Temple's bound for H₈⁷⁺ as a piece of the face-centred cubic lattice

Nuclei 1–8, each of charge 1, are fixed at (0,0,1), (1,1,1), (1,2,0), (2,0,1), (2,2,1), (3,0,0), (3,1,1) and (4,2,1), in units of 2/√2. An electron in ℝ³, at distances r₁, …, r₈ from them, has H = −½Δ − 1/r₁ − … − 1/r₈ in atomic units. We enclose its ground energy E from a trial function's mean ⟨H⟩ and variance σ².

Bounds are rounded outwards (lower ones down, upper ones up), and gaps come from the printed numbers. Each basis's ⟨H⟩ and Eckart's numerator are rounded up, and ρ and Eckart's denominator down.

The point group C₂ makes the sites within {1,8}, {2,7}, {3,6} and {4,5} equivalent. The distances, which the sums use unrounded, are
site | to 1 | to 2 | to 3 | to 4 | to 5 | to 6 | to 7 | to 8 | others' charge/distance, summed | ⟨H⟩ in its 1s orbital
1 | 0 | 2 | 3.46 | 2.83 | 4 | 4.47 | 4.47 | 6.32 | 2.00 | −2.46
2 | 2 | 0 | 2 | 2 | 2 | 3.46 | 2.83 | 4.47 | 2.87 | −3.25
3 | 3.46 | 2 | 0 | 3.46 | 2 | 4 | 3.46 | 4.47 | 2.34 | −2.78
4 | 2.83 | 2 | 3.46 | 0 | 2.83 | 2 | 2 | 4 | 2.75 | −3.15

The ground state has no node, so the group leaves it unchanged, and all trial functions below are invariant too. If ρ is at most the next level of that symmetry, then ⟨(H−E)(H−ρ)⟩ ≥ 0, so E ≥ ⟨H⟩ − σ²/(ρ − ⟨H⟩) once ⟨H⟩ < ρ. Birman–Schwinger with N Sturmian shells on each of the 8 sites and a bounded tail certifies these floors under the first three such levels:
N | lowest | second | third | time
2 | −5.64 | −5.57 | −5.55 | 20 ms
4 | −3.81 | −3.15 | −3.10 | 40 ms
6 | −3.66 | −2.78 | −2.72 | 0.1 s
8 | −3.64 | −2.74 | −2.66 | 0.9 s
9 | −3.636 | −2.725 | −2.643 | 1.5 s
So take ρ = −2.73.

As a first trial function u, add up
−e^(−0.15rᵢ²) + e^(−1.2rᵢ²) for i = 1,8;
3e^(−0.15rᵢ²) + 10e^(−1.2rᵢ²) for i = 2,7;
3e^(−1.2rᵢ²) for i = 3,6;
8e^(−1.2rᵢ²) for i = 4,5.
With T = −½Δ and V = T − H, normalized u has ⟨T⟩ = 0.554, ⟨V⟩ = 4.026, ‖Tu‖² = 1.183, 2⟨Tu,Vu⟩ = 5.945 and ⟨V²⟩ = 17.570. So ⟨H⟩ is in [−3.473, −3.472] and σ² = ‖Hu‖² − ⟨H⟩² ≈ 1.183 − 5.945 + 17.570 − 12.057, from unrounded integrals, is at most 0.753, which gives E ≥ −3.473 − 0.753/0.742 ≥ −4.49.

Now give each site Gaussians with exponents 0.03×2.5ʲ, j = 0–31 for s, 1–10 for p, 1–6 for d and 2–4 for f, and keep their combinations of that symmetry; the interval integrals take 26 s. Temple uses the Ritz vector, and Lehmann's bound is Temple's maximized over the basis, which grows in j or in angular momentum, whichever gives the smaller σ². The split is the percentage of σ² within 0.1 of a site, from 0.1 to 1, and beyond 1 (uncertified).
basis | size | ⟨H⟩ | σ² ≤ | split | Temple | Lehmann | its gap/(−E)
s, j≤3 | 16 | −3.521 | 0.578 | 31/50/19 | −4.26 | −4.19 | 18%
s, j≤6 | 28 | −3.568 | 0.370 | 61/21/18 | −4.01 | −3.96 | 11%
s, j≤10 | 44 | −3.570 | 0.164 | 32/28/40 | −3.77 | −3.74 | 4.7%
sp, j≤10 | 164 | −3.6265 | 0.0555 | 82/6/12 | −3.689 | −3.686 | 1.6%
sp, j≤15 | 184 | −3.6265 | 0.0145 | 34/21/45 | −3.643 | −3.641 | 0.40%
spd, j≤15 | 304 | −3.62899 | 0.00541 | 89/4/7 | −3.6351 | −3.6348 | 0.16%
spd, j≤20 | 324 | −3.62899 | 0.00109 | 46/20/34 | −3.6303 | −3.6301 | 0.031%
spdf, j≤20 | 408 | −3.629058 | 0.000549 | 89/5/6 | −3.62967 | −3.62965 | 0.016%
spdf, j≤25 | 428 | −3.629058 | 0.000119 | 49/23/28 | −3.62920 | −3.62917 | 0.0031%
spdf, j≤31 | 452 | −3.6290589 | 7.13×10⁻⁵ | 15/39/46 | −3.629139 | −3.629114 | 0.0015%
In the last row Temple's bound is 7.13×10⁻⁵/0.899 ≈ 7.9×10⁻⁵ under ⟨H⟩, and beats the Sturmian floor −3.636.

Raising the top exponent from 27940 to 2.7×10⁶ divides σ² by 5.0 and lifts Temple's bound by 0.0048, while the unrounded ⟨H⟩ moves by 7×10⁻⁹. A missing cusp costs variance in proportion to (charge × ψ)² at the site. The best ψ has |ψ| = 0.041 at {1,8}, |ψ| = 0.34 at {2,7}, |ψ| = 0.12 at {3,6} and |ψ| = 0.30 at {4,5}, which, counting every site, predicts shares of 1%, 52%, 6% and 41%; within 0.1 of the sites, the row spd, j≤15 has 1%, 52%, 7% and 40% (rounded to total 100%).

Leaving out some of the 452 functions moves the two unrounded bounds as follows:
left out | ⟨H⟩ rises by | Lehmann falls by
j>10 | 6.0×10⁻⁶ | 0.048
exponents up to 0.075 | 2.0×10⁻⁷ | 1.6×10⁻⁶
p | 0.0016 | 0.011
d | 0.0014 | 0.0042
f | 6.3×10⁻⁵ | 0.00040
those on {1,8} | 0.00031 | 0.00097
those on {2,7} | 0.021 | 0.051
those on {3,6} | 0.0026 | 0.0026
those on {4,5} | 0.015 | 0.051

The second level's floor from N = 2, −5.57, is under E itself and can't serve as ρ. With ρ = −3.15 from N = 4, Temple's last gap would be 0.00015 in place of 7.9×10⁻⁵. Ignoring symmetry, ρ couldn't exceed the first excited level, about −3.188 (uncertified), which would widen the gap at least 2.0-fold. Lehmann's method with two levels under ρ = −2.65 gives E ≥ −3.629111. Its floor for the second level of this symmetry, with the second Ritz value, puts that level in [−2.7142, −2.7125], which is [0.9148, 0.9167] above E. By Eckart's inequality, at most (⟨H⟩ − E)/(ρ − E) ≤ 5.3×10⁻⁵/0.899 ≤ 5.9×10⁻⁵ of the last Ritz vector's squared norm lies outside the true state. Altogether −3.629111 ≤ E ≤ −3.6290589.